Raising a lower bound a few operators at a time: 10 electrons in 8 orbitals of methyl isocyanate with its C1–N bond stretched to 2.70 Å, with one electron removed

Methyl isocyanate (C₂H₃NO, SMILES CN=C=O, with its heavy atoms numbered from the left), with its C1–N bond stretched from 1.41 to 2.70 Å. Its heavy atoms lie in the xy plane. Bond lengths in Å: N–C3 1.19; C3–O 1.16; C1–H5, C1–H6 1.09. We keep 10 electrons in 8 localized RHF/6-31G orbitals, and freeze the other 20. Filled in the mean field: 1 = π(N–C3), 2 = σ(C1–H5), 3 = σ(C1–H6), 4 = πz(C3–O), 5 = sp(N). Empty: 6 = σ*(C1–H5), 7 = σ*(C1–H6), 8 = σ*(C1–N).

Let a_p and b_p remove an up and a down electron from orbital p, and E_pq = a_p†a_q + b_p†b_q. Then H = Σ h_pq E_pq + ½ Σ (pq|rs) (E_pq E_rs − δ_qr E_ps) is defined by these rounded integrals, with h_pq = h_qp and (pq|rs) = (qp|rs) = (rs|pq). Any others are set to zero. That can drop small repulsion integrals, apart from their mean field, which we add to h. With that and the rounding, this H is only a model of the active space. Energies are in millihartree.
h11 = −3114, h22 = −3359, h33 = −3359, h44 = −2553, h55 = −3410, h66 = −2421, h77 = −2421, h88 = −3156, h12 = −23, h13 = −23, h15 = −90, h16 = 5, h17 = 5, h18 = 13, h23 = −161, h25 = −8, h26 = −276, h27 = −49, h28 = −26, h35 = −8, h36 = −49, h37 = −276, h38 = −26, h58 = 71, h67 = −19, h68 = −43, h78 = −43
(11|11) = 470, (11|22) = 203, (11|33) = 203, (11|44) = 255, (11|55) = 481, (11|66) = 196, (11|77) = 196, (11|88) = 298, (22|22) = 700, (22|33) = 421, (22|44) = 108, (22|55) = 197, (22|66) = 638, (22|77) = 409, (22|88) = 449, (33|33) = 700, (33|44) = 108, (33|55) = 197, (33|66) = 409, (33|77) = 638, (33|88) = 449, (44|44) = 681, (44|55) = 215, (44|66) = 107, (44|77) = 107, (44|88) = 150, (55|55) = 697, (55|66) = 191, (55|77) = 191, (55|88) = 315, (66|66) = 638, (66|77) = 395, (66|88) = 425, (77|77) = 638, (77|88) = 425, (88|88) = 526
(15|15) = 60, (18|18) = 73, (23|23) = 18, (26|26) = 159, (27|27) = 20, (28|28) = 36, (36|36) = 20, (37|37) = 159, (38|38) = 36, (58|58) = 37, (67|67) = 17, (68|68) = 24, (78|78) = 24
(11|12) = 8, (11|13) = 8, (11|15) = −9, (11|16) = −10, (11|17) = −10, (11|18) = −87, (11|26) = 23, (11|28) = 13, (11|37) = 23, (11|38) = 13, (11|58) = −48, (11|68) = 9, (11|78) = 9, (22|12) = −9, (22|15) = 33, (22|16) = 18, (22|18) = 90, (22|23) = 19, (22|26) = 9, (22|36) = 29, (22|37) = 96, (22|38) = −14, (22|58) = 37, (22|78) = −24, (33|13) = −9, (33|15) = 33, (33|17) = 18, (33|18) = 90, (33|23) = 19, (33|26) = 96, (33|27) = 29, (33|28) = −14, (33|37) = 9, (33|58) = 37, (33|68) = −24, (44|15) = −21, (44|18) = −42, (44|58) = −10, (55|12) = 9, (55|13) = 9, (55|15) = −13, (55|16) = −11, (55|17) = −11, (55|18) = −95, (55|26) = 22, (55|28) = 14, (55|37) = 22, (55|38) = 14, (55|58) = −94, (55|68) = 10, (55|78) = 10, (66|12) = −10, (66|15) = 30, (66|16) = 18, (66|18) = 84, (66|23) = 11, (66|26) = −30, (66|36) = 23, (66|37) = 92, (66|38) = −9, (66|58) = 34, (66|78) = −18, (77|13) = −10, (77|15) = 30, (77|17) = 18, (77|18) = 84, (77|23) = 11, (77|26) = 92, (77|27) = 23, (77|28) = −9, (77|37) = −30, (77|58) = 34, (77|68) = −18, (88|15) = 43, (88|18) = 74, (88|23) = 11, (88|26) = 105, (88|28) = 14, (88|37) = 105, (88|38) = 14, (88|58) = 21, (88|67) = −13
(12|26) = 9, (12|28) = 12, (12|68) = 8, (13|37) = 9, (13|38) = 12, (13|78) = 8, (15|18) = 10, (15|58) = −13, (18|26) = 28, (18|37) = 28, (18|58) = 39, (23|26) = 9, (23|27) = 16, (23|36) = 16, (23|37) = 9, (23|67) = 14, (26|28) = 9, (26|37) = 41, (26|58) = 12, (27|36) = 14, (27|67) = 16, (28|38) = 16, (28|68) = 25, (28|78) = 9, (36|67) = 16, (37|38) = 9, (37|58) = 12, (38|68) = 9, (38|78) = 25

Here we take one electron away, and keep the same orbitals and geometry.

E₀ is the lowest energy of this finite-basis H for 9 electrons with total spin 1/2. ⟨H⟩ is linear in the moments γ_pq = ⟨E_pq⟩ and Γ(pq|rs) = ⟨E_pq E_rs⟩ − δ_qr γ_ps, the spin-free one- and two-electron reduced density matrices (RDMs). As H is real, we can take the state to be real, with γ_pq = γ_qp and Γ(pq|rs) = Γ(rs|pq) = Γ(qp|sr). Minimizing ⟨H⟩ over all values of the moments that meet a chosen set of necessary conditions is a semidefinite program, and gives a lower bound (the variational 2-RDM method, or bootstrap).

Our operators are the excitations E_pq, the triplet excitations M_pq = √6 b_p†a_q, the singlet pairs S_pq = b_q a_p + b_p a_q, the triplet pairs T_pq = √6 a_q a_p, the hole pairs S† and T†, and c_p = √2 a_p and c†. The square roots only clear fractions. Averaging a state over all directions of its spin leaves γ and Γ unchanged, so we always do so, for trial states too. Then γ and Γ determine the averages of our operators' products. Normal ordering gives
⟨E_pq†E_rs⟩ = δ_pr γ_qs + Γ(qp|rs)
⟨S_pq†S_rs⟩ = Γ(pr|qs) + Γ(ps|qr)
⟨T_pq†T_rs⟩ = Γ(pr|qs) − Γ(ps|qr)
For holes, add 2δ_pq w_rs + 2δ_rs w_pq − δ_ps w_rq − δ_rq w_ps to each Γ(pq|rs), where w = δ − γ.

The N-representability conditions that we impose are:
- Sum rules, two for the number of electrons and one for the total spin: Σ γ_pp = 9, Σ_r Γ(pq|rr) = 8γ_pq and Σ Γ(pq|qp) = −24.
- Box bounds: 0 ≤ γ_pp ≤ 2, 0 ≤ Γ(pp|qq) ≤ 4, and any other γ is within ±1 and Γ within ±2.
- ⟨A†A⟩ ≥ 0 for each single operator A above.
- The square O†O has ⟨O†O⟩ ≥ 0 for every real combination O of the operators in a chosen basis, so that their moment matrix ⟨A†B⟩ is positive semidefinite. It has a block for each type of operator, and the constant 1 counts as type E. Complete blocks give the P (S, T), Q (S†, T†) and G (E, M) conditions.

This H is small enough to diagonalize, so we do that first. To make a trial state, we take the main kets of the exact lowest state, and optimize and round their amplitudes. This trial state, which we don't normalize, gives an upper bound. In its kets, pq creates the singlet pair a_p†b_q† + a_q†b_p†, pp creates a_p†b_p†, and a lone p creates a_p†.
ψ = 200|22 33 44 55 1⟩ − 47|22 33 44 55 8⟩ − 35|11 22 33 44 5⟩ − 18|22 44 55 77 1⟩ − 18|33 44 55 66 1⟩ − 16|22 33 44 58 1⟩ + 7|18 22 33 44 5⟩ − 7|22 44 55 88 1⟩ − 7|33 44 55 88 1⟩ − 6|22 33 44 55 6⟩ − 6|22 33 44 55 7⟩ + 6|22 38 44 55 1⟩ + 6|28 33 44 55 1⟩ + 5|22 37 44 55 1⟩ + 5|26 33 44 55 1⟩ + 4|22 44 55 77 8⟩ + 4|33 44 55 66 8⟩ + 3|11 22 44 55 8⟩ + 3|11 22 44 77 5⟩ + 3|11 33 44 55 8⟩ + 3|11 33 44 66 5⟩ − 3|22 33 44 88 5⟩ − 3|22 44 55 78 1⟩ − 3|33 44 55 68 1⟩ + 2|11 22 33 44 8⟩ + 2|11 22 44 55 7⟩ + 2|11 22 44 88 5⟩ + 2|11 33 44 55 6⟩ + 2|11 33 44 88 5⟩ − 2|22 33 44 56 1⟩ − 2|22 33 44 57 1⟩ − 2|22 37 44 55 8⟩ − 2|22 44 55 66 1⟩ + 2|22 44 58 77 1⟩ + 2|23 44 55 67 1⟩ + 2|23 44 55 88 1⟩ − 2|26 33 44 55 8⟩ − 2|33 44 55 77 1⟩ + 2|33 44 58 66 1⟩ + 2|44 55 66 77 1⟩ − |11 22 37 44 5⟩ − |11 22 38 44 5⟩ − |11 26 33 44 5⟩ − |11 28 33 44 5⟩ − |15 22 33 44 6⟩ − |15 22 33 44 7⟩ − |22 33 44 68 5⟩ − |22 33 44 78 5⟩ − |22 37 44 58 1⟩ − |23 44 55 66 1⟩ − |23 44 55 67 8⟩ − |23 44 55 77 1⟩ − |26 33 44 58 1⟩ − |26 37 44 55 1⟩ − |26 44 55 77 1⟩ − |37 44 55 66 1⟩
Its energy is U ≈ −18601.885, and its correlation energy, counted from the determinant of its most occupied natural orbitals, is 35. The orbitals hold 0.98, 1.98, 1.98, 2.00, 1.95, 0.02, 0.02 and 0.08 electrons, each rounded separately. By the gap we mean U minus the lower bound, and by a gain or loss a rise or fall of the lower bound. We also solve with complete blocks beforehand, and use that bound and E₀ to judge our progress and decide when to stop.

We start from the 181 operators that come nearest to annihilating ψ, and add 8 by a quick search that, after each solve, takes the candidate with the highest estimated gain per operator. That gives this basis:
Block E: all but the constant, E12, E13, E14, E15, E33, E55, E61, E63, E64, E65, E71, E72, E73, E74, E75, E82, E83 and E84
Block M: all but M11, M12, M13, M14, M15, M61, M62, M63, M64, M65, M71, M72, M73, M74, M75, M81, M82, M83, M84 and M85
Block S: all but S12, S13, S14, S15, S24, S25, S34, S35, S44, S45 and S55
Block S†: all but S16†, S17†, S18†, S66†, S67†, S68†, S77†, S78† and S88†
Block T: all but T12, T13, T14, T15, T23, T24, T25, T34, T35 and T45
Block T†: all but T16†, T17†, T18†, T67†, T68† and T78†
Block c: c6, c7, c8
Block c†: c2†, c3†, c4†, c5†
The bound is then −18774.9.

At each step we look for single operators or small groups that would rule out the current minimizer, and shortlist them, mainly by cheap estimates that use ψ. We try each candidate by solving again, and keep the one that raises the bound most per operator. Those that we show or work through are picked afterwards: the winner, and a sample that favours large gains and violations. Choices are made before rounding, and ties or very near ties are broken arbitrarily. Gains, losses and computed bounds follow from the rounded gaps, so a very small gain or loss shows as zero. Moments, matrix entries, weights and other diagnostics are each rounded from unrounded values, so they can disagree in the last digits, or show as zero when small. Numbers are computed in floating point unless they are called proved. Proved bounds are rounded outwards, and the windows between them come from the printed numbers, as do percentages. By the minimizer we mean the optimal moments, taken near their analytic centre if they aren't unique.

The dual solution is a certificate: it writes ⟨H⟩ as the bound plus nonnegative terms, such as weighted squares. A term's slack is its value in ψ, so the slacks add up to the gap and show where the bound, or ψ, falls short. In a tight certificate, an operator's square can therefore have a large weight only if the operator nearly annihilates ψ. A certificate's split into squares isn't unique, so squares that we quote in different places can come from different splits. If a square averages to −v at the minimizer, forcing it up to zero should raise the bound by about kv²/2, where k is its stiffness. A new operator often gains more than that, since it allows other squares too. One extra solve gives the stiffness of every square: 1/k = gᵀ(∇²Φ)⁻¹g, where g is the gradient of that average with respect to the independent moments, and Φ = −μ Σ log det is the interior-point solver's barrier, summed over the blocks and scalar inequalities, at the central path's point with μ = gap/200.

Step 1. The gap is 173.0. We try 26 candidates, and show 8.
Slack in each block or other part of the certificate, leaving out any that rounds to zero: E 75, M 9, S 70, S† 13, T 2, T† 4.
(a) The minimizer has Γ(11|33) = 2.37 (1.93 in ψ) and Γ(11|77) = 0.34 (0.02 in ψ). For A = E11, B = E33, C = E18 and D = E77,
⟨A†A⟩ = γ11 + Γ(11|11) = 1.73
⟨A†B⟩ = Γ(11|33) = 2.37, ⟨B†B⟩ = γ33 + Γ(33|33) = 3.16
⟨A†C⟩ = γ18 + Γ(11|18) = 0.08, ⟨B†C⟩ = Γ(18|33) = −0.37, ⟨C†C⟩ = γ88 + Γ(18|81) = 0.54
⟨A†D⟩ = Γ(11|77) = 0.34, ⟨B†D⟩ = Γ(33|77) = 0.01, ⟨C†D⟩ = Γ(18|77) = −0.17, ⟨D†D⟩ = γ77 + Γ(77|77) = 0.48
So O = A − 0.7B − 0.6C − 0.6D has ⟨O†O⟩ = −0.60, against 0.20 in ψ.
Adding E33 would give the enlarged matrix the lowest eigenvalue −0.58, whose eigenvector's square has stiffness 190, which suggests a gain of 32. It gains 64.1.
(b) The minimizer has Γ(33|33) = 1.44 (1.97 in ψ), Γ(37|37) = −0.57 (−0.18 in ψ; coefficient 159 in ⟨H⟩, counting every term with this moment), γ33 = 1.72, γ77 = 0.25 and Γ(77|77) = 0.23. For O = S33† + 0.3 S77†,
⟨O†O⟩ = [4 − 4γ33 + 2Γ(33|33)] + 0.09[4 − 4γ77 + 2Γ(77|77)] + 1.2Γ(37|37) = 0.00 + 0.31 − 0.68 = −0.37, against 0.18 in ψ.
Adding S77† would give eigenvalue −0.35 and stiffness 290, so we expect 18. It gains 23.9.
(c) The minimizer has Γ(12|82) = −0.46 (−0.02 in ψ; coefficient 24 in ⟨H⟩), Γ(22|22) = 1.80 (1.97 in ψ), γ11 = 1.24, γ22 = 1.89, γ88 = 0.50, Γ(11|88) = 0.63 and Γ(18|81) = 0.04. For O = S22† + 0.6 S18†,
⟨O†O⟩ = [4 − 4γ22 + 2Γ(22|22)] + 0.36[2 − γ11 − γ88 + Γ(11|88) + Γ(18|81)] + 2.4Γ(12|82) = 0.04 + 0.33 − 1.10 = −0.73, against 0.34 in ψ.
Adding S18† would give eigenvalue −1.0 and stiffness 21, so we expect 11. It gains 20.8.
Gains from other candidates: the constant → 8.1; M15 → 4.5; M85 → 6.5; S15 → 15.0; T67† → 1.9.
We keep E33, which counts the electrons in σ(C1–H6). The sum E33 + E77 counts the electrons in σ(C1–H6) and σ*(C1–H6) together, and that number fluctuates much less than its parts: its variance is 0.0095 in ψ, against 0.043 for E33 alone. The new certificate has E33 in the square of E33 + 0.91 E77 − 0.65 E44 + 0.48 E18 + 0.29 E81 + …, with weight 93, and its cross terms with E33 supply 144 of the coefficient 180 of Γ(18|33) in ⟨H⟩.

Step 2. The gap is 108.9. We try 24 candidates, and show 7.
The off-diagonal moments that lower the minimizer's energy most, relative to ψ, are Γ(18|55) = −0.03 (−0.44 in ψ; coefficient −190 in ⟨H⟩), γ15 = 0.37 (0.15 in ψ; coefficient −180 in ⟨H⟩), Γ(18|58) = −0.49 (0.01 in ψ; coefficient 78 in ⟨H⟩) and Γ(37|37) = −0.36 (−0.18 in ψ; coefficient 159 in ⟨H⟩).
The minimizer has Γ(12|82) = −0.32 (−0.02 in ψ; coefficient 24 in ⟨H⟩), Γ(28|82) = −0.29 (−0.07 in ψ; coefficient 36 in ⟨H⟩), Γ(12|25) = −0.38 (−0.15 in ψ; coefficient 0 in ⟨H⟩), γ22 = 1.91, γ88 = 0.35, Γ(12|21) = −1.14, Γ(25|28) = 0.00 and Γ(25|52) = −1.59. For O = E28 + 0.6 E12 + 0.5 E52,
⟨O†O⟩ = [γ88 + Γ(28|82)] + 0.36[γ22 + Γ(12|21)] + 0.25[γ22 + Γ(25|52)] + 1.2Γ(12|82) + Γ(25|28) + 0.6Γ(12|25) = 0.06 + 0.28 + 0.08 − 0.38 + 0.00 − 0.23 = −0.19, against 0.26 in ψ.
Adding E12 would give eigenvalue −0.20 and stiffness 3.5, so we expect 0.1. It gains 2.5. The new minimizer satisfies this square mainly by moving Γ(12|82) from −0.32 to −0.09.
Other candidates:
add | lowest eigenvector of the enlarged matrix | eigenvalue −v | eigenvector's square in ψ | k | kv²/2 | gain
1 | 0.3 E18 − 0.3 E11 + 0.3 E22 − 0.7 + … | −0.041 | 0.024 | 18000 | 15 | 59.6
M11 | 0.7 M58 − 0.5 M11 − 0.3 M88 − 0.2 M51 + … | −0.41 | 0.44 | 3.4 | 0.3 | 4.4
M85 | 0.7 M18 + 0.5 M58 − 0.4 M85 − 0.2 M88 + … | −0.84 | 0.82 | 5.2 | 1.8 | 8.3
S15 | 0.6 S15 + 0.5 S88 + 0.5 S18 − 0.2 S11 + … | −1.0 | 0.32 | 11 | 5.5 | 16.2
S66† | S22† + 0.2 S66† + 0.1 S36† + 0.1 S26† + … | −0.094 | 0.029 | 790 | 3.5 | 5.7
T18† | 0.6 T58† − 0.5 T15† + 0.5 T18† + 0.1 T38† + … | −0.54 | 0.34 | 10 | 1.5 | 5.5
We keep the constant.

Step 3. The gap is 49.3. We try 27 candidates, and show 7.
Slack by part: E 22.5, M 6.6, S 16.6, S† 2.3, T 0.8, T† 0.5.
Terms with most slack, taking at most one from each block: the square of S77 + 0.72 S88 + 0.46 S18 + 0.45 S66 + … with weight 63 has 11; the square of E37 + 0.88 E22 + 0.79 E66 − 3.61 + … with weight 114 has 10.
Off the diagonal, the energy is lowered most by Γ(18|58) = −0.22 (0.01 in ψ; coefficient 78 in ⟨H⟩), γ15 = 0.23 (0.15 in ψ; coefficient −180 in ⟨H⟩) and Γ(26|37) = −0.21 (−0.04 in ψ; coefficient 82 in ⟨H⟩).
The minimizer has Γ(12|82) = −0.22 (−0.02 in ψ; coefficient 24 in ⟨H⟩) and Γ(13|83) = −0.21 (−0.02 in ψ; coefficient 24 in ⟨H⟩). For A = S22†, B = S33† and C = S18†,
⟨A†A⟩ = 4 − 4γ22 + 2Γ(22|22) = 0.02
⟨A†B⟩ = 2Γ(23|23) = −0.01, ⟨B†B⟩ = 4 − 4γ33 + 2Γ(33|33) = 0.04
⟨A†C⟩ = 2Γ(12|82) = −0.43, ⟨B†C⟩ = 2Γ(13|83) = −0.42, ⟨C†C⟩ = 2 − γ11 − γ88 + Γ(11|88) + Γ(18|81) = 0.95
So O = A + 0.9B + 0.7C has ⟨O†O⟩ = −0.63, against 0.45 in ψ.
Adding S18† would give eigenvalue −0.48 and stiffness 5.5, so we expect 0.6. It gains 7.2.
Other candidates:
add | eigenvector | −v | in ψ | k | kv²/2 | gain
E14 | 0.6 E24 + 0.6 E34 + 0.5 E54 + 0.2 E14 | −0.019 | 0.038 | 230 | <0.1 | 0.2
E73 | 0.7 E37 + 0.6 E26 + 0.2 E73 + 0.1 E88 + … | −0.059 | 0.031 | 200 | 0.3 | 9.6
M82 | 0.6 M28 + 0.5 M38 + 0.4 M21 − 0.2 M82 + … | −0.18 | 0.16 | 19 | 0.3 | 2.9
M85 | 0.6 M58 + 0.5 M18 − 0.4 M51 − 0.2 M85 + … | −0.24 | 0.20 | 6.9 | 0.2 | 3.9
S15 | 0.7 S88 + 0.5 S15 + 0.4 S18 − 0.3 S11 + … | −0.29 | 0.15 | 25 | 1.1 | 3.2
S88† | 0.5 S55† + 0.4 S22† + 0.4 S15† + 0.3 S88† + … | −0.28 | 0.17 | 100 | 3.9 | 7.1
We keep E73, which moves an electron from σ(C1–H6) to σ*(C1–H6).

Step 4. The gap is 39.7. We try 28 candidates, and show 12.
(a) The minimizer has Γ(58|58) = −0.27 (0.00 in ψ; coefficient 37 in ⟨H⟩) and Γ(28|28) = −0.23 (−0.06 in ψ; coefficient 36 in ⟨H⟩). For A = S55†, B = S22†, C = S33† and D = S88†,
⟨A†A⟩ = 4 − 4γ55 + 2Γ(55|55) = 0.02
⟨A†B⟩ = 2Γ(25|25) = 0.00, ⟨B†B⟩ = 4 − 4γ22 + 2Γ(22|22) = 0.02
⟨A†C⟩ = 2Γ(35|35) = 0.00, ⟨B†C⟩ = 2Γ(23|23) = −0.01, ⟨C†C⟩ = 4 − 4γ33 + 2Γ(33|33) = 0.02
⟨A†D⟩ = 2Γ(58|58) = −0.54, ⟨B†D⟩ = 2Γ(28|28) = −0.46, ⟨C†D⟩ = 2Γ(38|38) = −0.46, ⟨D†D⟩ = 4 − 4γ88 + 2Γ(88|88) = 3.61
So O = A + 0.9B + 0.9C + 0.4D has ⟨O†O⟩ = −0.48, against 0.49 in ψ.
Adding S88† would give eigenvalue −0.28 and stiffness 100, so we expect 3.9. It gains 6.9.
(b) The minimizer has Γ(12|82) = −0.22 (−0.02 in ψ; coefficient 24 in ⟨H⟩) and Γ(13|83) = −0.22 (−0.02 in ψ; coefficient 24 in ⟨H⟩). For A = S22†, B = S33† and C = S18†,
⟨A†A⟩ = 4 − 4γ22 + 2Γ(22|22) = 0.02
⟨A†B⟩ = 2Γ(23|23) = −0.01, ⟨B†B⟩ = 4 − 4γ33 + 2Γ(33|33) = 0.02
⟨A†C⟩ = 2Γ(12|82) = −0.43, ⟨B†C⟩ = 2Γ(13|83) = −0.43, ⟨C†C⟩ = 2 − γ11 − γ88 + Γ(11|88) + Γ(18|81) = 0.94
So O = A + B + 0.7C has ⟨O†O⟩ = −0.72, against 0.45 in ψ.
Adding S18† would give eigenvalue −0.48 and stiffness 5.2, so we expect 0.6. It gains 7.1.
Gains from other candidates: E72 → 0.4; E83 → 3.8; M11, M82 and M83 → 8.8; M12 → 1.4; M82 → 3.0; M82 and M83 → 6.8; S15 → 3.1; S66† → 0.7; S77† → 0.7; T18† → 1.9.
We keep S18†, which puts a singlet pair into π(N–C3) and σ*(C1–N). To see why S11† and S18† go together, note that S11†|22 33 44 55 8⟩ = −2 S18†|22 33 44 55 1⟩. These kets have amplitudes −47 and 200 in ψ, so they cancel in S11† − 0.47 S18†. Its square averages to 0.021 in ψ, against 0.21 for S11† alone. The new certificate has S18† in the square of S15† − 0.73 S11† + 0.62 S18† − 0.44 S55† + …, with weight 13, and its cross terms with S18† supply −14 of the coefficient −26 of Γ(15|85) in ⟨H⟩.

Step 5. The gap is 32.6. We try 26 candidates, and show 6.
Slack by part: E 12.9, M 4.5, S 10.6, S† 3.5, T 0.7, T† 0.4.
Off the diagonal, the energy is lowered most by γ15 = 0.24 (0.15 in ψ; coefficient −180 in ⟨H⟩), Γ(55|58) = −0.10 (−0.18 in ψ; coefficient −188 in ⟨H⟩) and Γ(58|58) = −0.33 (0.00 in ψ; coefficient 37 in ⟨H⟩).
add | eigenvector | −v | in ψ | k | kv²/2 | gain
E72 | 0.6 E36 + 0.6 E38 + 0.3 E31 + 0.09 E72 + … | −0.014 | 0.022 | 370 | <0.1 | 0.5
M81 | 0.7 M88 − 0.4 M58 + 0.3 M81 − 0.2 M28 + … | −0.18 | 0.048 | 1.9 | <0.1 | 2.8
M82, M83 | 0.6 M28 + 0.6 M38 − 0.2 M82 − 0.2 M83 + … | −0.27 | 0.17 | 49 | 1.8 | 5.8
M85 | 0.9 M58 − 0.2 M88 − 0.2 M85 + 0.2 M18 + … | −0.17 | 0.15 | 13 | 0.2 | 2.3
S88† | 0.6 S55† + 0.4 S22† + 0.4 S33† + 0.3 S88† + … | −0.29 | 0.19 | 100 | 4.2 | 9.7
T18† | 0.9 T58† + 0.3 T18† − 0.2 T15† + 0.1 T28† + … | −0.17 | 0.025 | 140 | 2.0 | 4.1
We keep S88†, which puts a singlet pair into σ*(C1–N).

Step 6. The gap is 22.93. We try 27 candidates, and show 7.
Slack by part: E 7.9, M 3.6, S 4.7, S† 6.4, T 0.3.
Terms with most slack: the square of S22† + S33† + 0.74 S23† + 0.66 S28† + … with weight 25 has 5; the square of E88 + 0.99 E22 + 0.99 E33 − 4.52 + … with weight 120 has 2.4.
Off the diagonal, the energy is lowered most by Γ(18|58) = −0.11 (0.01 in ψ; coefficient 78 in ⟨H⟩), γ15 = 0.20 (0.15 in ψ; coefficient −180 in ⟨H⟩) and Γ(18|55) = −0.40 (−0.44 in ψ; coefficient −190 in ⟨H⟩).
add | eigenvector | −v | in ψ | k | kv²/2 | gain
E15 | 0.7 E18 − 0.4 E11 + 0.2 E15 + 0.2 E51 + … | −0.043 | 0.017 | 5.9 | 0.01 | 2.46
M81 | 0.6 M58 − 0.5 M88 + 0.4 M51 − 0.2 M81 + … | −0.12 | 0.041 | 0.79 | 0.01 | 1.39
S15 | 0.6 S88 + 0.5 S18 − 0.4 S11 + 0.4 S15 + … | −0.14 | 0.037 | 15 | 0.15 | 1.71
S66† | 0.9 S22† + 0.3 S33† + 0.2 S12† + 0.1 S66† + … | −0.040 | 0.030 | 180 | 0.14 | 2.21
S66†, S77†, S78† | 0.7 S33† + 0.6 S22† + 0.1 S13† + 0.1 S18† + … | −0.063 | 0.032 | 14 | 0.03 | 5.21
S77† | 0.9 S33† + 0.3 S22† + 0.2 S13† + 0.1 S77† + … | −0.040 | 0.030 | 180 | 0.14 | 2.21
T18† | 0.8 T58† − 0.5 T15† + 0.2 T18† + 0.08 T28† + … | −0.12 | 0.011 | 140 | 1.0 | 2.37
We keep E15, which moves an electron from sp(N) to π(N–C3).

Step 7. The gap is 20.47. We try 31 candidates, and show 7.
add | eigenvector | −v | in ψ | k | kv²/2 | gain
E63 | 0.7 E27 + 0.3 E23 + 0.3 E21 + 0.08 E63 + … | −0.010 | 0.015 | 62 | <0.01 | 0.25
M62, M73 | 0.6 M26 + 0.6 M37 − 0.2 M88 + 0.2 M28 + … | −0.10 | 0.038 | 5.4 | 0.03 | 2.69
M62, M73, M83 | 0.6 M26 + 0.6 M37 + 0.3 M38 + 0.2 M31 + … | −0.12 | 0.039 | 5.0 | 0.04 | 3.36
S55 | 0.7 S88 + 0.4 S58 + 0.3 S68 + 0.07 S55 + … | −0.013 | 0.020 | 450 | 0.04 | 0.21
S66† | 0.9 S22† + 0.3 S33† + 0.2 S12† + 0.1 S66† + … | −0.039 | 0.031 | 1000 | 0.76 | 2.09
S77† | 0.9 S33† + 0.3 S22† + 0.2 S13† + 0.1 S77† + … | −0.039 | 0.031 | 1000 | 0.76 | 2.09
T18† | 0.9 T58† − 0.4 T15† + 0.2 T18† − 0.06 T12† + … | −0.040 | 0.0051 | 310 | 0.25 | 0.74
We keep S66†, which puts a singlet pair into σ*(C1–H5). Note that S22†|33 44 55 66 1⟩ = S66†|22 33 44 55 1⟩. These kets have amplitudes −18 and 200 in ψ, so they cancel in S22† + 0.09 S66†. Its square averages to 0.0081 in ψ, against 0.040 for S22† alone. The new certificate has S66† in the square of S22† + 0.46 S33† + 0.45 S23† + 0.1 S66† + …, with weight 63, and its cross terms with S66† supply 26 of the coefficient 159 of Γ(26|26) in ⟨H⟩.

Step 8. The gap is 18.38. We try 28 candidates, and show 9.
add | eigenvector | −v | in ψ | k | kv²/2 | gain
E63 | 0.7 E27 + 0.4 E23 + 0.4 E21 + 0.08 E63 + … | −0.011 | 0.018 | 33 | <0.01 | 0.22
E72 | 0.7 E36 + 0.4 E31 + 0.3 E32 + 0.08 E72 + … | −0.011 | 0.018 | 32 | <0.01 | 0.21
M11 | 0.5 M51 − 0.4 M58 + 0.3 M18 + 0.2 M11 + … | −0.033 | 0.016 | 0.70 | <0.01 | 0.46
M62, M73 | 0.6 M37 + 0.6 M26 − 0.2 M88 + 0.2 M38 + … | −0.10 | 0.036 | 4.5 | 0.02 | 2.49
M81 | 0.7 M88 − 0.4 M58 − 0.3 M26 + 0.2 M81 + … | −0.074 | 0.032 | 0.34 | <0.01 | 0.50
M83 | 0.7 M38 + 0.3 M31 + 0.3 M53 − 0.1 M83 + … | −0.049 | 0.033 | 18 | 0.02 | 0.75
S55 | 0.8 S88 + 0.4 S58 + 0.3 S78 + 0.06 S55 + … | −0.011 | 0.017 | 640 | 0.04 | 0.17
S77† | 0.9 S33† + 0.2 S22† + 0.2 S13† + 0.1 S77† + … | −0.040 | 0.026 | 290 | 0.23 | 2.32
T18† | 0.9 T58† − 0.4 T15† + 0.2 T18† − 0.09 T13† + … | −0.035 | 0.0052 | 94 | 0.06 | 0.62
We keep S77†, which puts a singlet pair into σ*(C1–H6). Note that S33†|22 44 55 77 1⟩ = S77†|22 33 44 55 1⟩. These kets have amplitudes −18 and 200 in ψ, so they cancel in S33† + 0.09 S77†. Its square averages to 0.0081 in ψ, against 0.040 for S33† alone. The new certificate has S77† in the square of S33† + 0.39 S22† + 0.39 S23† + 0.1 S77† + …, with weight 71, and its cross terms with S77† supply 29 of the coefficient 159 of Γ(37|37) in ⟨H⟩.

Step 9. The gap is 16.06. We try 29 candidates, and show 8.
Slack by part: E 6.0, M 3.0, S 3.3, S† 3.3, T 0.4, T† 0.1.
Terms with most slack: the square of S22† + S33† + 0.78 S23† − 0.62 S58† + … with weight 35 has 2.1; the square of E26 + E37 + 0.51 E88 + 0.48 + … with weight 77 has 1.6.
(a) The minimizer has Γ(18|58) = −0.04 (0.01 in ψ; coefficient 78 in ⟨H⟩) and Γ(15|81) = 0.013 (0.043 in ψ; coefficient 20 in ⟨H⟩). For A = S18, B = S11, C = S15 and D = S88,
⟨A†A⟩ = Γ(11|88) + Γ(18|81) = 0.0314
⟨A†B⟩ = 2Γ(11|18) = −0.0434, ⟨B†B⟩ = 2Γ(11|11) = 0.156
⟨A†C⟩ = Γ(11|58) + Γ(15|81) = −0.1563, ⟨B†C⟩ = 2Γ(11|15) = 0.350, ⟨C†C⟩ = Γ(11|55) + Γ(15|51) = 0.934
⟨A†D⟩ = 2Γ(18|88) = 0.0110, ⟨B†D⟩ = 2Γ(18|18) = −0.011, ⟨C†D⟩ = 2Γ(18|58) = −0.076, ⟨D†D⟩ = 2Γ(88|88) = 0.035
So O = A − 0.7B + 0.5C + 0.4D has ⟨O†O⟩ = −0.0090, against 0.025 in ψ.
Adding S15 would give eigenvalue −0.026 and stiffness 120, so we expect 0.04. It gains 0.18.
(b) The minimizer has Γ(22|33) = 3.879 (3.906 in ψ) and Γ(27|36) = −0.12 (−0.01 in ψ; coefficient 28 in ⟨H⟩). For A = S23†, B = S11† and C = S67†,
⟨A†A⟩ = 2 − γ22 − γ33 + Γ(22|33) + Γ(23|32) = 0.0178
⟨A†B⟩ = 2Γ(12|13) = 0.039, ⟨B†B⟩ = 4 − 4γ11 + 2Γ(11|11) = 0.21
⟨A†C⟩ = Γ(26|37) + Γ(27|36) = −0.180, ⟨B†C⟩ = 2Γ(16|17) = 0.00, ⟨C†C⟩ = 2 − γ66 − γ77 + Γ(66|77) + Γ(67|76) = 1.96
So O = A − 0.2B + 0.1C has ⟨O†O⟩ = −0.0058, against 0.020 in ψ.
Adding S67† would give eigenvalue −0.018 and stiffness 13, so we expect less than 0.01. It gains 0.94.
Gains from other candidates: E13 → 0.82; M12 → 0.24; M62 and M73 → 2.44; M62, M73 and M83 → 2.98; M81 → 0.21; T18† → 0.48.
We keep M62 and M73. Note that M26|33 44 55 66 1⟩ = −M62|22 33 44 55 1⟩. These kets have amplitudes −18 and 200 in ψ, so they cancel in M26 − 0.09 M62. Its square averages to 0.0028 in ψ, against 0.050 for M26 alone. The new certificate has M62 in the square of M26 + 0.95 M37 − 0.31 M88 − 0.13 M62 + …, with weight 22, and its cross terms with M62 supply 11 of the coefficient 28 of Γ(27|36) in ⟨H⟩.

Step 10. The gap is 13.62. We try 24 candidates, and show 8.
Off the diagonal, the energy is lowered most by Γ(18|58) = −0.04 (0.01 in ψ; coefficient 78 in ⟨H⟩), γ15 = 0.168 (0.148 in ψ; coefficient −180 in ⟨H⟩) and Γ(26|37) = −0.08 (−0.04 in ψ; coefficient 82 in ⟨H⟩).
add | eigenvector | −v | in ψ | k | kv²/2 | gain
E13 | 0.5 E53 − 0.4 E26 + 0.4 E37 + 0.2 E13 + … | −0.022 | 0.012 | 4.1 | <0.01 | 0.73
E82 | 0.6 E28 + 0.4 E26 + 0.3 E21 + 0.1 E82 + … | −0.017 | 0.011 | 48 | 0.01 | 1.08
M11 | 0.5 M51 − 0.4 M58 + 0.4 M18 + 0.2 M11 + … | −0.033 | 0.017 | 0.36 | <0.01 | 0.30
M12 | 0.5 M26 − 0.5 M52 + 0.4 M28 − 0.2 M12 + … | −0.038 | 0.024 | 32 | 0.02 | 0.54
M81 | 0.6 M88 − 0.5 M26 − 0.5 M37 + 0.2 M81 + … | −0.076 | 0.022 | 27 | 0.08 | 0.34
M82 | 0.5 M28 + 0.5 M26 − 0.4 M22 − 0.1 M82 + … | −0.034 | 0.023 | 100 | 0.06 | 0.54
M83 | 0.5 M38 + 0.5 M37 − 0.4 M33 − 0.1 M83 + … | −0.034 | 0.023 | 100 | 0.06 | 0.54
S78† | 0.7 S33† + 0.4 S13† − 0.3 S57† + 0.1 S78† + … | −0.024 | 0.015 | 390 | 0.11 | 0.67
We keep E82, which moves an electron from σ(C1–H5) to σ*(C1–N).

Step 11. The gap is 12.54. We try 24 candidates, and show 8.
add | eigenvector | −v | in ψ | k | kv²/2 | gain
E83 | 0.6 E38 + 0.4 E37 + 0.4 E17 + 0.1 E83 + … | −0.020 | 0.013 | 38 | 0.01 | 1.20
M12 | 0.7 M26 − 0.5 M52 + 0.3 M28 − 0.2 M12 + … | −0.041 | 0.023 | 48 | 0.04 | 0.64
M81 | 0.6 M37 − 0.5 M88 + 0.3 M26 − 0.2 M81 + … | −0.077 | 0.024 | 16 | 0.05 | 0.34
M83 | 0.5 M38 + 0.5 M37 − 0.3 M33 − 0.1 M83 + … | −0.036 | 0.025 | 150 | 0.10 | 0.55
S25 | 0.5 S77 + 0.4 S26 + 0.4 S66 − 0.06 S25 + … | −0.0046 | 0.0078 | 560 | 0.01 | 0.06
S78† | 0.6 S33† + 0.5 S13† − 0.3 S57† + 0.1 S78† + … | −0.027 | 0.017 | 410 | 0.15 | 0.75
T25 | 0.9 T26 − 0.2 T28 + 0.1 T27 − 0.03 T25 + … | −0.0031 | 0.0051 | 5200 | 0.02 | 0.09
T35 | 0.9 T37 − 0.2 T38 + 0.2 T36 − 0.03 T35 + … | −0.0034 | 0.0060 | 1400 | 0.01 | 0.10
We keep E83, which moves an electron from σ(C1–H6) to σ*(C1–N).

Step 12. The gap is 11.34. We try 27 candidates, and show 6.
Terms with most slack: the square of E26 + E37 + 0.65 E88 − 1.45 + … with weight 112 has 1.3; the square of S22† + S33† + 0.89 S15† + 0.75 S23† + … with weight 27 has 1.2.
add | eigenvector | −v | in ψ | k | kv²/2 | gain
M12 | 0.6 M26 − 0.5 M52 − 0.4 M36 − 0.2 M12 + … | −0.043 | 0.024 | 37 | 0.03 | 0.59
M81 | 0.6 M88 − 0.5 M26 − 0.5 M37 + 0.2 M81 + … | −0.046 | 0.019 | 160 | 0.17 | 0.35
S16† | 0.7 S22† + 0.4 S56† − 0.3 S23† + 0.2 S16† + … | −0.034 | 0.016 | 49 | 0.03 | 0.56
S17† | 0.7 S33† + 0.4 S57† − 0.3 S23† + 0.2 S17† + … | −0.034 | 0.016 | 49 | 0.03 | 0.56
S68† | 0.5 S22† + 0.4 S12† + 0.3 S58† + 0.08 S68† + … | −0.0074 | 0.0067 | 1600 | 0.04 | 0.15
S78† | 0.5 S33† + 0.4 S13† + 0.3 S58† + 0.08 S78† + … | −0.0074 | 0.0067 | 1600 | 0.04 | 0.15
We keep M12, which moves an electron from σ(C1–H5) to π(N–C3) and flips its spin. Note that M52|11 22 33 44 5⟩ = M12|22 33 44 55 1⟩. These kets have amplitudes −35 and 200 in ψ, so they cancel in M52 + 0.17 M12. Its square averages to 0.078 in ψ, against 0.14 for M52 alone.

Step 13. The gap is 10.75. We try 24 candidates, and show 11.
(a) The minimizer has Γ(16|22) = −0.11 (−0.06 in ψ; coefficient 36 in ⟨H⟩) and Γ(12|26) = 0.057 (0.030 in ψ; coefficient 18 in ⟨H⟩). For A = T26 and B = T12,
⟨A†A⟩ = Γ(22|66) − Γ(26|62) = 0.0031
⟨A†B⟩ = Γ(12|26) − Γ(16|22) = 0.170, ⟨B†B⟩ = Γ(11|22) − Γ(12|21) = 2.91
So O = A − 0.06B has ⟨O†O⟩ = −0.0068, against 0.0041 in ψ.
Adding T12 would give eigenvalue −0.015 and stiffness 500, so we expect 0.06. It gains 0.21.
(b) The minimizer has γ88 = 0.085 (0.078 in ψ) and γ15 = 0.164 (0.148 in ψ; coefficient −180 in ⟨H⟩). For A = T58† and B = T18†,
⟨A†A⟩ = 6 − 3γ55 − 3γ88 + Γ(55|88) − Γ(58|85) = 0.091
⟨A†B⟩ = −3γ15 + Γ(15|88) − Γ(18|85) = −0.549, ⟨B†B⟩ = 6 − 3γ11 − 3γ88 + Γ(11|88) − Γ(18|81) = 2.83
So O = A + 0.2B has ⟨O†O⟩ = −0.015, against 0.0039 in ψ.
Adding T18† would give eigenvalue −0.023 and stiffness 500, so we expect 0.13. It gains 0.31.
(c) The minimizer has Γ(13|73) = −0.07 (−0.01 in ψ; coefficient 18 in ⟨H⟩) and Γ(33|33) = 1.959 (1.972 in ψ). For A = S33†, B = S57†, C = S17† and D = S77†,
⟨A†A⟩ = 4 − 4γ33 + 2Γ(33|33) = 0.055
⟨A†B⟩ = 2Γ(35|37) = −0.003, ⟨B†B⟩ = 2 − γ55 − γ77 + Γ(55|77) + Γ(57|75) = 0.050
⟨A†C⟩ = 2Γ(13|73) = −0.140, ⟨B†C⟩ = −γ15 + Γ(15|77) + Γ(17|75) = −0.160, ⟨C†C⟩ = 2 − γ11 − γ77 + Γ(11|77) + Γ(17|71) = 1.00
⟨A†D⟩ = 2Γ(37|37) = −0.383, ⟨B†D⟩ = −2γ57 + 2Γ(57|77) = −0.03, ⟨C†D⟩ = −2γ17 + 2Γ(17|77) = 0.11, ⟨D†D⟩ = 4 − 4γ77 + 2Γ(77|77) = 3.94
So O = A + 0.6B + 0.2C + 0.1D has ⟨O†O⟩ = −0.021, against 0.019 in ψ.
Adding S17† would give eigenvalue −0.035 and stiffness 140, so we expect 0.09. It gains 0.66.
Gains from other candidates: E13 → 0.60; M13 → 0.64; M72 → 0.03; M81 → 0.38; M82 → 0.23; M85 → 0.13; S25 → 0.06; S68† → 0.17.
We keep S17†, which puts a singlet pair into π(N–C3) and σ*(C1–H6). The new certificate has S17† in the square of S33† + 0.27 S57† − 0.23 S23† + 0.08 S17† + …, with weight 47, and its cross terms with S17† supply 15 of the coefficient 18 of Γ(13|73) in ⟨H⟩.

Step 14. The gap is 10.09. We try 25 candidates, and show 6.
Slack by part: E 5.2, M 1.7, S 0.7, S† 1.9, T 0.4, T† 0.2.
Off the diagonal, the energy is lowered most by Γ(18|58) = −0.04 (0.01 in ψ; coefficient 78 in ⟨H⟩), γ15 = 0.164 (0.148 in ψ; coefficient −180 in ⟨H⟩) and Γ(26|26) = −0.194 (−0.176 in ψ; coefficient 159 in ⟨H⟩).
add | eigenvector | −v | in ψ | k | kv²/2 | gain
E71 | 0.6 E38 + 0.5 E78 + 0.3 E31 + 0.2 E71 + … | −0.017 | 0.0088 | 73 | 0.01 | 0.20
M61 | 0.5 M66 + 0.4 M68 + 0.4 M86 + 0.1 M61 + … | −0.022 | 0.018 | 6.4 | <0.01 | 0.23
M81 | 0.5 M88 − 0.5 M37 − 0.4 M26 + 0.2 M81 + … | −0.053 | 0.022 | 140 | 0.20 | 0.42
S15 | 0.6 S88 + 0.5 S18 − 0.4 S11 + 0.3 S15 + … | −0.032 | 0.010 | 5.0 | <0.01 | 0.20
T12 | 0.8 T26 + 0.3 T28 + 0.3 T67 − 0.1 T12 + … | −0.014 | 0.010 | 460 | 0.05 | 0.20
T18† | 0.8 T58† − 0.5 T15† + 0.2 T18† + 0.2 T38† + … | −0.025 | 0.0043 | 470 | 0.15 | 0.34
We keep M81, which moves an electron from π(N–C3) to σ*(C1–N) and flips its spin.

Step 15. The gap is 9.67. We try 27 candidates, and show 8.
add | eigenvector | −v | in ψ | k | kv²/2 | gain
E63 | 0.4 E17 − 0.4 E21 − 0.4 E27 − 0.04 E63 + … | −0.0018 | 0.011 | 2800 | <0.01 | 0.04
M72 | 0.5 M57 − 0.4 M36 + 0.3 M22 + 0.03 M72 + … | −0.0028 | 0.0074 | 1000 | <0.01 | 0.03
M82 | 0.7 M52 + 0.4 M56 − 0.2 M36 − 0.1 M82 + … | −0.022 | 0.0092 | 330 | 0.08 | 0.14
M85 | 0.7 M88 − 0.4 M58 − 0.3 M26 + 0.07 M85 + … | −0.016 | 0.0065 | 710 | 0.09 | 0.28
S15 | 0.5 S88 + 0.5 S18 − 0.5 S11 + 0.3 S15 + … | −0.023 | 0.0048 | 2.3 | <0.01 | 0.14
S68† | 0.5 S22† − 0.3 S11† − 0.3 S56† + 0.08 S68† + … | −0.0072 | 0.0041 | 1900 | 0.05 | 0.15
T13 | 0.8 T37 − 0.5 T67 + 0.3 T38 − 0.1 T13 + … | −0.010 | 0.0072 | 450 | 0.02 | 0.14
T18† | 0.8 T58† − 0.4 T15† + 0.2 T18† + 0.2 T23† + … | −0.020 | 0.0048 | 520 | 0.10 | 0.29
We keep T18†, which puts a triplet pair into π(N–C3) and σ*(C1–N).

In tables, O combines the new operators, and perhaps some already in the basis, so that its square has a negative average at the minimizer.

Steps 16 to 21, showing only what we keep:
step | gap | add | O | ⟨O†O⟩ | in ψ | gain
16 | 9.38 | M85 | M88 − 0.8 M58 − 0.4 M86 − 0.4 M87 + 0.2 M81 + 0.1 M85 | −0.015 | 0.017 | 0.27
17 | 9.11 | T12 | T26 − 0.06 T12 | −0.0059 | 0.0041 | 0.20
18 | 8.91 | T13 | T37 + 0.2 T38 − 0.1 T13 | −0.011 | 0.0057 | 0.36
19 | 8.55 | M13 | M33 + 0.6 M36 + 0.5 M53 + 0.2 M23 + 0.14 M13 + 0.02 M73 | −0.0077 | 0.021 | 0.15
20 | 8.40 | S68†, S78† | S55† − 0.7 S57† − 0.1 S17† + 0.1 S78† + 0.03 S68† | −0.0044 | 0.0040 | 0.28
21 | 8.12 | S67† | S23† − 0.15 S11† + 0.04 S67† + 0.03 S88† − 0.02 S78† | −0.0022 | 0.0079 | 0.15

Step 22. The gap is 7.97. We try 37 candidates, and show 5.
Gains from some candidates: E61, E71 and E75 → 0.29; M82 → 0.11; S15 → 0.12; S16† → 0.07; T17† → 0.01.
A larger group can help where its members can't. So when progress is slow, we may also add many of a block's operators at once, and repeatedly drop those that the certificate needs least. Of the groups along the way that are small enough for one step (never over 14) and keep over 15% of the gain that the pruning starts with, we take the one that gains most per operator. Blocks that are hardly violated or lack fewer than four operators are left out. A dash means that the operators added gain too little to be worth pruning, or that pruning left no such group.
block | lowest eigenvalue if complete | missing operators | gain from all | group left by pruning | its gain | per operator
E | −0.014 | 13 | 0.76 | E12, E13, E55, E61, E71 | 0.46 | 0.092
M | −0.033 | 14 | 0.74 | M82, M83 | 0.27 | 0.14
S | −0.024 | 11 | 0.48 | S15, S55 | 0.21 | 0.11
T | −0.0082 | 8 | 0.07 | – | – | –
T† | −0.0044 | 5 | 0.03 | – | – | –
We keep M82 and M83.

Step 23, showing only what we keep:
step | gap | add | O | ⟨O†O⟩ | in ψ | gain
23 | 7.70 | M11 | (no short one found with round coefficients and a sizeable violation) | – | – | 0.12

At step 19 we also tried adding many operators at once and pruning them, but got no better small group. With 26 operators added, the bound is −18609.47 and the gap is 7.58. We stop here, because little is left to gain in this way.

To judge what completing one block would gain, we can add up kv²/2 over the negative eigenvectors that it would have at the last minimizer:
block | lowest eigenvalue | Σ kv²/2 | gain
E | −0.0083 | 0.01 | 0.61
M | −0.021 | 0.07 | 0.35
S | −0.023 | 0.07 | 0.41
S† | −0.0035 | 0.01 | 0.05
T | −0.0060 | <0.01 | 0.06
T† | −0.0036 | <0.01 | 0.02
Completing every block, which gives all of P, Q and G, would leave a gap of 6.43. Adding the T1 and T2 conditions as well, ⟨O†O + OO†⟩ ≥ 0 for every cubic O, would leave 1.905.

The sum-of-squares certificate for the conditions that we chose, rounded to rational numbers and verified in exact arithmetic, proves E₀ ≥ −18609.47. These are some of its main squares:
weight | operator | slack
309 | E37 + 0.2 E88 + 0.2 E22 − 0.41 + … | 0.6
295 | E26 + 0.2 E33 + 0.17 E77 − 0.33 + … | 0.4
242 | E33 + 0.93 E77 + 0.75 E22 − 3.68 + … | 0.6
106 | E22 + 0.87 E66 + 0.46 E32 − 2.08 + … | 1.0
82 | S33† + 0.28 S22† + 0.23 S23† + 0.17 S26† + … | 0.3
55 | M26 + 0.31 M37 + 0.19 M66 − 0.18 M52 + … | 0.3
Since E37 takes an electron from the nearly empty σ*(C1–H6), it nearly annihilates ψ, and its square averages to only 0.020 there.

With the trial state, we have proved −18609.47 ≤ E₀ ≤ −18601.88, a window of 7.59, or 22% of ψ's correlation energy. Our earlier diagonalization gave E₀ ≈ −18603.47, so the lower bound is off by 6.00 and the upper by 1.59.